Magnetization steps of spins 3/2 on a pair of 5-rings joined by one bond

All 10 sites have spin s = 3/2. H = Σ J Sᵢ·Sⱼ over 11 bonds:
J = 1 on 1–2, 1–5, 1–6, 2–3, 3–4, 4–5, 6–7, 6–10, 7–8, 8–9, 9–10
Bound the lowest energy E(S) of each total spin. With M the total Sᶻ, which M are provably the ground state's in H − hM?

Bounds on E(S) are rounded outwards (lower ones down, upper ones up), and the largest ε is rounded up. Gaps, steps and percentages come from the printed numbers.

The polarized state has E(15) = 11×2.25 = 24.75. A magnon Σ uᵢS⁻ᵢ lowers this by ε if εuᵢ = Σⱼ J sⱼ(uᵢ − uⱼ). Here Σⱼ J sⱼ is 4.5 on {1,6} and 3 on {2,3,4,5,7,8,9,10}, which leads to ε(ε − 3)(ε² − (15/2)ε + 9/4)(ε² − (15/2)ε + 45/4)³ = 0. The largest ε is the top root of ε² − (15/2)ε + 9/4, just under 7.187. With each spin split into 2s spins 1/2, magnons are bosons whose hard cores and SᶻSᶻ repulsion (J > 0) only raise the energy, so E(15 − k) ≥ 24.75 − 7.187k, and ε is the saturation field.

For S = 13, split H − 6.5M into solvable pieces, whose minima add up to a lower bound. S(A) sums the spins on the sites A, and a ⊗ b → c gives the sizes of two spins and of their sum. M′ is a piece's own M:
  S₁·S₆ − 3M′ is least at 3/2 ⊗ 3/2 → 2: −0.75 − 3×2 = −6.75
  S₂·S₃ − 3M′ is least at 3/2 ⊗ 3/2 → 2: −0.75 − 3×2 = −6.75; likewise S₄·S₅, S₇·S₈ and S₉·S₁₀
  S₃·S₄ − 3M′ is least at 3/2 ⊗ 3/2 → 2: −0.75 − 3×2 = −6.75; likewise S₈·S₉
  S₁·S(2,5) − 3.5M′ is least at 3/2 ⊗ 3 → 5/2: −3.5 − 3.5×(5/2) = −12.25; likewise S₆·S(7,10)
The pieces' fields total 3.5 + 3 = 6.5 on 1, 2, 5, 6, 7, 10; 2×3 = 6 on 3, 4, 8, 9. The field missing on single spins costs at most 4×0.5×(3/2) = 3. The sum is −6.75 − 4×6.75 − 2×6.75 − 2×12.25 − 3 = −74.75, so at M = S, E(S) ≥ −74.75 + 6.5S.

A moment bound minimizes ⟨H⟩ requiring only ⟨O†O⟩ ≥ 0 for spin polynomials O of a given degree (at degree 3, scalars and vectors on connected sites), and that S² acts as S(S+1) in the moments used. From degree 2 it also uses two facts about a sector's lowest state: ⟨[H, Sᵢ·Sⱼ×Sₖ]⟩ = 0, and ⟨[O, [H, O]]⟩ ≥ 0 for O = Σ c Sᵢ·Sⱼ. At S = 13 the sizes are 12 (<0.1 s), 197 (0.2 s) and 479 (0.4 s) moments. Certified bounds on E(S), with the pieces retuned for each S:
S | multiplets | magnons ≥ | pieces ≥ | degree 1 ≥ | degree 2 ≥ | degree 3 ≥ | trial ≤
14 | 9 | 17.563 | 17.250 | 6.326 | 17.480 | 17.563 | 17.564
13 | 45 | 10.376 | 9.750 | 0.837 | 11.138 | 11.328 | 11.346
12 | 165 | 3.189 | 3.464 | −4.248 | 5.487 | 5.810 | 6.006
11 | 485 | −3.998 | −2.536 | −8.929 | 0.317 | 0.735 | 1.223
10 | 1197 | −11.185 | −8.500 | −13.205 | −4.407 | −3.930 | −3.457
9 | 2553 | −18.372 | −14.250 | −17.077 | −8.693 | −8.183 | −7.469
8 | 4785 | −25.559 | −18.500 | −20.545 | −12.548 | −12.021 | −11.257
7 | 7965 | −32.746 | −22.584 | −23.610 | −15.970 | −15.438 | −14.622
6 | 11,845 | −39.933 | −26.584 | −26.274 | −18.950 | −18.432 | −17.520
5 | 15,753 | −47.120 | −30.250 | −28.539 | −21.478 | −20.996 | −20.224
4 | 18,657 | −54.307 | −32.028 | −30.411 | −23.553 | −23.126 | −22.305
3 | 19,425 | −61.494 | −32.250 | −31.895 | −25.148 | −24.816 | −24.188
2 | 17,225 | −68.681 | −32.250 | −32.997 | −26.288 | −26.062 | −25.578
1 | 11,925 | −75.868 | −32.250 | −33.726 | −27.021 | −26.856 | −26.601
0 | 4269 | −83.055 | −32.250 | −34.089 | −27.363 | −27.230 | −26.988

Relative to the spectrum's width, about 24.75 + 26.988 = 51.738, the worst gaps to the trial energies are 108% for magnons (at S = 0), 19% for pieces (at S = 5), 22% for degree 1 (at S = 14), 2.8% for degree 2 (at S = 6) and 1.8% for degree 3 (at S = 6).

M = S is lowest wherever its trial energy − hS is below the lower bound − hS′ of every other spin S′. That proves these steps below saturation:
  M = 0 between h = 0 and −26.856 + 26.988 = 0.132
  M = 12 between h = 6.006 − 0.735 = 5.271 and 11.328 − 6.006 = 5.322
  M = 13 between h = 11.346 − 5.81 = 5.536 and 17.563 − 11.346 = 6.217
  M = 14 between h = 17.564 − 11.328 = 6.236 and 24.75 − 17.564 = 7.186
The widest of these, at 14/15 of the full M, spans 13% of the saturation field. The table leaves M = 1, 2, 3, 4, 5, 6, 7, 8, 9, 10 and 11 undecided.